Quantum free energy of a triangle of quartic wells at T = 1/2

With ħ and Boltzmann's constant 1, H = (p_x² + p_y² + p_z²)/2 + V on the whole of space, and V = (1/2)x² + (1/2)xy + (1/2)xz + (1/2)y² + (1/2)yz + (1/2)z² + x⁴ + y⁴ + z⁴. Bound F = −T ln Z, where Z = tr e^(−H/T).

Bounds are rounded outwards (lower ones down, upper ones up), and the gaps between them come from the printed numbers, unless stated otherwise.

Take a Gaussian state centred at 0 with covariances [13/50, −1/50, −1/50; −1/50, 13/50, −1/50; −1/50, −1/50, 13/50] in position and [14/13, 1/13, 1/13; 1/13, 14/13, 1/13; 1/13, 1/13, 14/13] in momentum. By Wick, ⟨x⁴⟩ ≈ 0.2028, ⟨y⁴⟩ ≈ 0.2028, ⟨z⁴⟩ ≈ 0.2028, ⟨x²⟩ ≈ 0.2600, ⟨xy⟩ ≈ −0.0200, ⟨xz⟩ ≈ −0.0200, ⟨y²⟩ ≈ 0.2600, ⟨yz⟩ ≈ −0.0200 and ⟨z²⟩ ≈ 0.2600, so ⟨H⟩ ≈ 1.6154 + 0.2028 + 0.2028 + 0.2028 + 0.1300 − 0.0100 − 0.0100 + 0.1300 − 0.0100 + 0.1300 ≈ 2.5838. The covariances' product has eigenvalues (n + ½)² = 88/325, 7/25, 7/25, and those Bose occupations give the entropy S = Σ[(n + 1)ln(n + 1) − n ln n] ≈ 0.3651. Any state has ⟨H⟩ − TS ≥ F (Gibbs–Bogoliubov), so F ≤ 2.4013.

Oscillator states |n,m,l⟩ of frequencies 2, 2 and 2 have ⟨H⟩ = (3/8)n² + (3/8)m² + (3/8)l² + (13/8)n + (13/8)m + (13/8)l + 39/16, whose lowest values are 2.438, 4.438, 4.438, 4.438, 6.438, 6.438, 6.438. By Peierls's inequality their Boltzmann factors sum to at most Z, so all those with n, m, l ≤ 9 together give F ≤ 2.4102.

From below, V = (7/6)x² + (1/2)xy + (1/2)xz + (7/6)y² + (1/2)yz + (7/6)z² − 1/3 + P with P = (x² − 1/3)² + (y² − 1/3)² + (z² − 1/3)² ≥ 0. Dropping P lowers every level, and leaves a harmonic well with floor −1/3, Hessian [7/3, 1/2, 1/2; 1/2, 7/3, 1/2; 1/2, 1/2, 7/3] and ω² = 11/6, 11/6, 10/3. The floor plus Σ T ln(2 sinh(ω/2T)), about −0.3333 + 0.6425 + 0.6425 + 0.8997, gives F ≥ 1.8514.

Another split, picked for its gap in a larger basis, is V = (7/2)x² + (1/2)xy + (1/2)xz + (7/2)y² + (1/2)yz + (7/2)z² − 27/4 + P with P = (x² − 3/2)² + (y² − 3/2)² + (z² − 3/2)². Now keep P, and let Π project on the harmonic well's states of few quanta. The levels of ΠHΠ bound F from above. Replacing P by the smaller PΠ(ΠPΠ)⁻¹ΠP (Bazley–Fox) bounds it from below, and changes only finitely many harmonic levels, so the rest sum exactly. Gaps are relative to the estimated mean energy above V's minimum, Δ ≈ 2.52.
quanta | states | F ≥ | F ≤ | gap/Δ | time
1 | 4 | 1.318 | 2.549 | 49% | 0.01 s
2 | 10 | 2.303 | 2.388 | 3.4% | 0.01 s
3 | 20 | 2.355 | 2.379 | 0.95% | 0.02 s
4 | 35 | 2.3641 | 2.3685 | 0.17% | 0.04 s
6 | 84 | 2.36583 | 2.36620 | 0.015% | 0.1 s
8 | 165 | 2.365940 | 2.365982 | 0.0017% | 0.4 s
11 | 364 | 2.3659526 | 2.3659555 | 0.00012% | 2 s
14 | 680 | 2.3659533 | 2.3659536 | 1.2×10⁻⁵% | 7 s
With 20 states the first levels lie in [2.39, 2.42], [4.18, 4.23], [4.18, 4.23], [4.56, 4.61], [5.84, 6.30], [5.84, 6.30], [5.98, 6.53]. With the first split, 84 states would leave an unrounded gap of 0.25% of Δ. That split's harmonic bound beats the first row's lower bound.

These are the bounds on F over a range of temperatures, with each simple method's parameters chosen anew.
T | harmonic: F ≥ | 680 states | Gaussian: F ≤ | Peierls: F ≤
1 | 1.225 | [1.951, 1.952] | 2.026 | 2.034
1/2 | 1.851 | [2.365, 2.366] | 2.402 | 2.411
1/4 | 1.931 | [2.398, 2.399] | 2.430 | 2.438
1/8 | 1.933 | [2.399, 2.400] | 2.430 | 2.438